Moment hierarchy for the spin-1/2 Heisenberg model on the J₁–J₂ hyperoctagon lattice, J = (1, 0.3)

Spins 1/2 sit on the infinite J₁–J₂ hyperoctagon lattice. Its 3D cell has four sites (A1 to A4), and A2(0,1,0) is A2 shifted by (0,1,0) cells. Each cell's 18 bonds form two symmetry classes:
class 1, J₁ = 1: A1–A2(0,1,0), A1–A3(0,0,−1), A1–A4, A2–A3(1,0,0), A2–A4, A3–A4 (first neighbours, making a connected net)
class 2, J₂ = 0.3: A1–A2, A1–A2(−1,0,−1), A1–A3, A1–A3(1,1,0), A1–A4(0,1,0), A1–A4(0,0,−1), A2–A3, A2–A3(0,−1,−1), A2–A4(1,0,0), A2–A4(0,−1,0), A3–A4(−1,0,0), A3–A4(0,0,1) (second neighbours, making separate nets)
H = Σ J Sᵢ·Sⱼ counts each bond once, with ħ = 1. Bound the ground-state energy per site, e.

Bounds and proved ranges are rounded outwards (lower ends down, upper ends up), and a tiny safety margin can shift even round values. Gaps and percentages come from the printed numbers.

Let c₁, c₂ be the means of ⟨S·S⟩ over each class. Then e = 1.5 c₁ + 0.9 c₂. Squares give a first bound. Their four-spin terms cancel by S×S = iS, and an unbonded pair is given its extreme S·S.
Let S be A1's spin, and L₁ the sum over A2(0,1,0), A3(0,0,−1), A4 and L₂ the sum over A2, A2(−1,0,−1), A3, A3(1,1,0), A4(0,1,0), A4(0,0,−1). For U = −1.97 S − 0.5 L₁ − 0.06 L₂ + iS×(L₁ + 0.12 L₂) and V = 0.98 + S·(L₁ + 0.12 L₂),
  0 ≤ U†·U + V² = 3.871075 + 5.87 S·L₁ + 0.9156 S·L₂ + L₁² + 0.24 L₁·L₂ + 0.0144 L₂².
On average S·L₁ = 3c₁, S·L₂ = 6c₂, L₁² = 2.25 + 6c₂, L₁·L₂ ≤ 3 + 6c₁ and L₂² ≤ 10.5 + 6c₂, so 19.05 c₁ + 11.58 c₂ ≥ −6.992275.
Multiplying by 0.07874 gives e ≥ −0.55058 + R, with the remainder R = 0.000003 c₁ − 0.01181 c₂ (rounded away from zero). Since c₁ ≥ −3/4 and c₂ ≤ 1/4, R ≥ −0.00296. So e ≥ −0.5536.

Any state bounds e from above. These repeat a unit along the given cell vectors, perhaps with commuting or disjoint gates on top, so that interval arithmetic can evaluate them on the infinite lattice.
optimized unit | repeated by | e ≤
16 unentangled spins | (1,1,2) (1,−1,0) (0,1,−1) | −0.2165
16 spins with 72 commuting gates exp(−iθSᶻSᶻ), one a bond, in local axes | (1,1,2) (1,−1,0) (0,1,−1) | −0.3777
one 14-site and one 6-site cluster | (1,2,1) (1,1,−1) (1,−1,0) | −0.3963
one 16-site cluster joined by four 4-site gates | (1,1,2) (1,−1,0) (0,1,−1) | −0.4019

The matrix ⟨P†Q⟩ over any list of operators is positive semidefinite in every state. A ground state averaged over symmetries keeps its energy, so entries can be equated under translations and 24 point operations, and many vanish or coincide by spin symmetries and time reversal. Optimizing over the remaining entries, or moments, is a semidefinite program, whose dual certificate is verified in interval arithmetic. The list is centred on A1, with 1 included, and reach is the sum of an operator's sites' distances from the centre, in bonds. For example, with A1, A4, A2 as sites 0 to 2, the matrix's real part, summed over components, includes
P \ Q | S₀ | S₁ | S₂ | iS₀×S₁ | iS₀×S₂
S₀ | 3/4 | c₁ | c₂ | −c₁ | −c₂
S₁ | c₁ | 3/4 | c₁ | c₁ | 0
S₂ | c₂ | c₁ | 3/4 | 0 | c₂
iS₀×S₁ | −c₁ | c₁ | 0 | 3/8 − (1/2)c₁ | (1/2)c₁
iS₀×S₂ | −c₂ | 0 | c₂ | (1/2)c₁ | 3/8 − (1/2)c₂

rung | operators added (how many) | moments | e ≥ | relative gap to −0.4019 | uncertified c₁, c₂ | seconds
1 | Sᵢ to reach 1 (10) | 7 | −0.6501 | 62% | −0.42, −0.03 | <0.1
2 | Sᵢ to reach 2 (46) | 38 | −0.6501 | 62% | −0.42, −0.03 | <0.1
3 | Sᵢ·Sⱼ on bonds to reach 3 (69) | 199 | −0.5469 | 36% | −0.32, −0.07 | <0.1
4 | Sᵢ×Sⱼ on bonds to reach 2 (21) | 231 | −0.4868 | 21% | −0.34, 0.03 | 0.1
5 | rank-2 SᵢSⱼ on bonds to reach 2 (21) | 231 | −0.4868 | 21% | −0.34, 0.02 | <0.1
6 | products of spins two steps apart to reach 2 (180) | 932 | −0.4685 | 17% | −0.32, 0.02 | 0.7
7 | three-spin products to reach 2 (144) | 932 | −0.4532 | 13% | −0.32, 0.03 | 2
8 | Sᵢ·Sⱼ on bonds to reach 4 (126); Sᵢ×Sⱼ on bonds to reach 3 (69); rank-2 SᵢSⱼ on bonds to reach 4 (126); three-spin products to reach 3 (400) | 4313 | −0.4456 | 11% | −0.32, 0.05 | 41
Rank 2 is the symmetric traceless part of the tensor product, and pairs two steps apart get all three products. Three-spin products live on connected triples, as Sᵢ(Sⱼ·Sₖ) and Sᵢ·(Sⱼ×Sₖ). The levels of a triangle require 2c₁ + c₂ ≥ −0.75, but rungs 1 and 2 have −0.87 and −0.87. Rung 3 has −0.71.

Starting from rung 7's −0.4532, each group of operators is either dropped or extended by one shell, and the extensions' gains were used to choose rung 8:
operators | e ≥ if dropped | next reach (how many) | moments | e ≥ if extended
Sᵢ | −0.4552 | 3 (129) | 2074 | −0.4529
Sᵢ·Sⱼ on bonds | −0.4539 | 4 (126) | 1403 | −0.4514
Sᵢ×Sⱼ on bonds | −0.4550 | 3 (69) | 1543 | −0.4502
rank-2 SᵢSⱼ on bonds | −0.4532 | 3 (69) | 1543 | −0.4532
products of spins two steps apart | −0.4550 | not run | – | –
three-spin products | −0.4685 | 3 (400) | 2902 | −0.4476
Dropping three-spin products costs most, 0.0153 or 30% of that rung's gap. Of the extensions that were run, that of three-spin products gains most, 0.0056 or 11% of that rung's gap. Adding Sᵢ·Sⱼ on bonds gained 0.1032 at first, but only 0.0007 of that is lost by dropping them now.

Rung 8 raises the −0.5536 worked out above to −0.4456, with a separate certificate that isn't printed. So −0.4456 ≤ e ≤ −0.4019, which is 0.1854 to 0.2291 below the unentangled state's −0.2165. Diagonalizing 20 sites with periods (1,2,1) (1,1,−1) (1,−1,0) gives an uncertified −0.4254. Minimizing and maximizing a mean under rung 7 and e ≤ −0.4019 bounds it too.
symmetry-averaged mean | rung 8, uncertified | best trial state | proved range
c₁ | −0.325 | −0.289 | −0.375 to −0.185
c₂ | 0.046 | 0.036 | −0.138 to 0.177
S·S on A1–A2(−1,0,0) (2 steps) | 0.010 | not run | −0.183 to 0.171
S·S on A1–A1(0,1,0) (2 steps) | 0.010 | not run | −0.183 to 0.204
S·S on A1–A1(1,0,0) (3 steps) | 0.042 | not run | ≥ −0.431
S·S on A1–A4(0,1,1) (3 steps) | 0.013 | not run | ≥ −0.313

At other values of J₂, rung 7 and a state with commuting gates, its repeating unit and angles chosen afresh for each row, give these bounds, beside the rung's uncertified means:
J₂ | e ≥ | e ≤ | relative gap | c₁ | c₂ | S·S on A1–A2(−1,0,0)
−0.3 | −0.7378 | −0.7034 | 4.9% | −0.36 | 0.21 | −0.20
−0.1 | −0.6163 | −0.5779 | 6.6% | −0.37 | 0.19 | −0.18
0.1 | −0.5124 | −0.4637 | 11% | −0.37 | 0.15 | −0.12
0.5 | −0.4861 | −0.3923 | 24% | −0.21 | −0.12 | 0.10
0.7 | −0.5761 | −0.4477 | 29% | −0.14 | −0.17 | 0.09
1.1 | −0.8065 | −0.6008 | 34% | −0.09 | −0.20 | 0.08